Second-order bounds on the spatial extent of 3-fluoropyridine

3-Fluoropyridine, C₅H₄FN, is the planar ring N–CH–C(F)–CH–CH–CH, numbered 1 to 6 in that order, with F7 on C3. The ring atoms lie on a circle in the yz plane, with z pointing from its centre to N1 and numbers increasing from +z towards +y, and outside bonds are radial. It has N1–C2 = 1.33, C2–C3 = 1.40, C3–C4 = 1.39, C4–C5 = 1.40, C5–C6 = 1.40, C6–N1 = 1.33, C3–F7 = 1.34 and C–H = 1.09 Å. Ĥ is the Coulomb Hamiltonian of 8 π electrons (42 more are frozen) in 7 orbitals: π₁² π₂² π₃² π₄² of Hartree–Fock (RHF) in cc-pVDZ, and the 3 virtual π combinations closest to the STO-3G space. Its rounded integrals define a finite-basis problem, not the continuum one. Energies are in Eh, with totals counted from E(RHF) = −345.565 Eh. The Fock levels are π₁ −0.703 (84% on F7), π₂ −0.546 (28% on N1), π₃ −0.391 (38% on C4), π₄ −0.351 (27% on C6), π₅ 0.199 (33% on C4), π₆ 0.213 and π₇ 0.435. Percentages are uncertified weights of orbitals on atoms and, below, of vectors in excitations i → a of the RHF determinant (only the largest are listed).

ψ is the lowest of 490 ¹A′ states (in Cs), and A is the spatial extent, Σr² over the 8 active electrons, about the centre of nuclear charge (in a₀²). Operators are projected on these states. Enclose ⟨A⟩ in ψ with a width quadratic in the error of the trial states φ: Ritz vectors in the Hartree–Fock determinant's Krylov spaces. A sharp floor under the second level may be used. Bounds are rounded outwards. Widths are taken from the printed bounds; other table entries, intermediate steps and diagnostics use unrounded values.

As exceptions, shares of the width and ratios quoted in the text come from the printed numbers. The bound s on the sine of φ's angle to ψ is rounded up.

The one-electron matrix of A has the rounded eigenvalues 5.99, 8.31, 8.54, 11.84, 12.98, 14.95, 19.84. Filling the unrounded ones from either end with 4 pairs gives A₋ = 69.3 ≤ A ≤ A₊ = 119.3. The second ¹A′ level (46% π₄ → π₅), rounded down, is β = 0.168. A verified Cholesky factorization of Ĥ − β plus a rank-one term proves that only ψ lies below it (this step needs the whole matrix, and is not timed below). Let E and a be the means in φ, r = (Ĥ − E)φ, σ = ‖r‖ and f = (A − a)φ. By Temple and Eckart, the sine of φ's angle to ψ is at most s = σ/√(σ² + (β − E)²).

For x ⊥ φ, subtracting [Ĥ, |x⟩⟨φ| − |φ⟩⟨x|] from A leaves ⟨A⟩ unchanged since ψ is an eigenstate (the hypervirial theorem). In φ, the mean becomes a′ = a − 2⟨r, x⟩ and the spread ρ = ‖f − Kx‖, where K is Ĥ − E projected off φ. Splitting ψ along and across φ then puts ⟨A⟩ between a′ ∓ 2sρ + s²(A∓ − a′ ∓ 2σ‖x‖), and solving Kx ≈ f removes the term linear in s.

Krylov 6 has E = −0.0716 and σ = 0.005076, so s = 0.005076/√(0.005076² + 0.2396²) ≈ 0.0212. It has a = 103.5276, ‖f‖ = 4.313 and ⟨r, f⟩ = 0.00139. On f, K has mean 0.57256 and root mean square 0.59358, so the best multiple is x = (0.57256/0.59358²) f = 1.63 f, with ρ = 4.313×√(1 − (0.57256/0.59358)²) ≈ 1.14. With x minimizing ρ among m vectors f, Kf, …:
m | ms | ρ | ‖x‖ | a′ | 2sρ | lower | upper
0 | – | 4.31 | 0 | 103.5276 | 0.183 | 103.32 | 103.72
1 | 0.6 | 1.14 | 7.01 | 103.5231 | 0.0482 | 103.45 | 103.58
2 | 2 | 0.578 | 7.84 | 103.5209 | 0.0245 | 103.481 | 103.553
4 | 4 | 0.181 | 8.25 | 103.5203 | 0.00768 | 103.497 | 103.536
8 | 5 | 0.0394 | 8.33 | 103.5202 | 0.00167 | 103.503 | 103.529
16 | 8 | 0.000501 | 8.34 | 103.5202 | 2.12×10⁻⁵ | 103.504 | 103.528

At m = 8 the bounds are 103.5202 − 0.00167 − 0.000448×(34.22 + 0.085) and 103.5202 + 0.00167 + 0.000448×(15.78 + 0.085). The two terms in ρ are then 13% of the width, against 92% at m = 0. The last x is 24% π₄ → π₅, 15% π₃ → π₅ and 15% π₁ → π₆, and its largest contribution to a′ − a is −0.0091 (π₃ → π₅).

Diagonalization gives 103.5201, from which these errors are counted. Each row uses the first m within 15% of its best width, and the last column divides its width by 0.164, the distance from RHF's 103.684 to the uncertified true 103.520 (A₋ or A₊ marks a bound no better than that):
φ | dimension | σ | s | error of a | of the last a′ | width at m = 0 | m used | lower | upper | relative width
RHF | 1 | 0.237 | 0.816 | 0.16 | 0.14 | 47 | 1 | 74 | A₊ | 280
Krylov 2 | 2 | 0.103 | 0.412 | 0.076 | 0.035 | 16 | 4 | 97.2 | 106.8 | 59
Krylov 4 | 4 | 0.0271 | 0.113 | 0.017 | 0.0016 | 2.7 | 8 | 103.07 | 103.74 | 4.1
Krylov 6 | 6 | 0.00508 | 0.0212 | 0.0075 | 6.4×10⁻⁵ | 0.40 | 8 | 103.503 | 103.529 | 0.16
Krylov 8 | 8 | 0.00175 | 0.00729 | 0.0039 | 6.8×10⁻⁶ | 0.14 | 16 | 103.5182 | 103.5210 | 0.017

From Krylov 2 to Krylov 8, s falls 57-fold, the plain width 110-fold and the corrected one 3400-fold. The RHF value, 103.68376, is first excluded by Krylov 6, and Krylov 8 proves that correlation in this space lowers ⟨A⟩ by 0.1627 to 0.1656 a₀². Of the uncertified shift, −0.164, changes of occupation (chiefly π₂ −0.037, π₃ −0.080, π₄ −0.080, π₅ +0.085 and π₆ +0.080) supply −0.225. The other 0.061 is off-diagonal, A_pq times the density matrix, with its largest terms from π₁–π₄ (2×2.66×0.00832 ≈ 0.044), π₃–π₅ (2×1.34×(−0.0133) ≈ −0.036) and π₁–π₂ (2×2.52×0.00629 ≈ 0.032).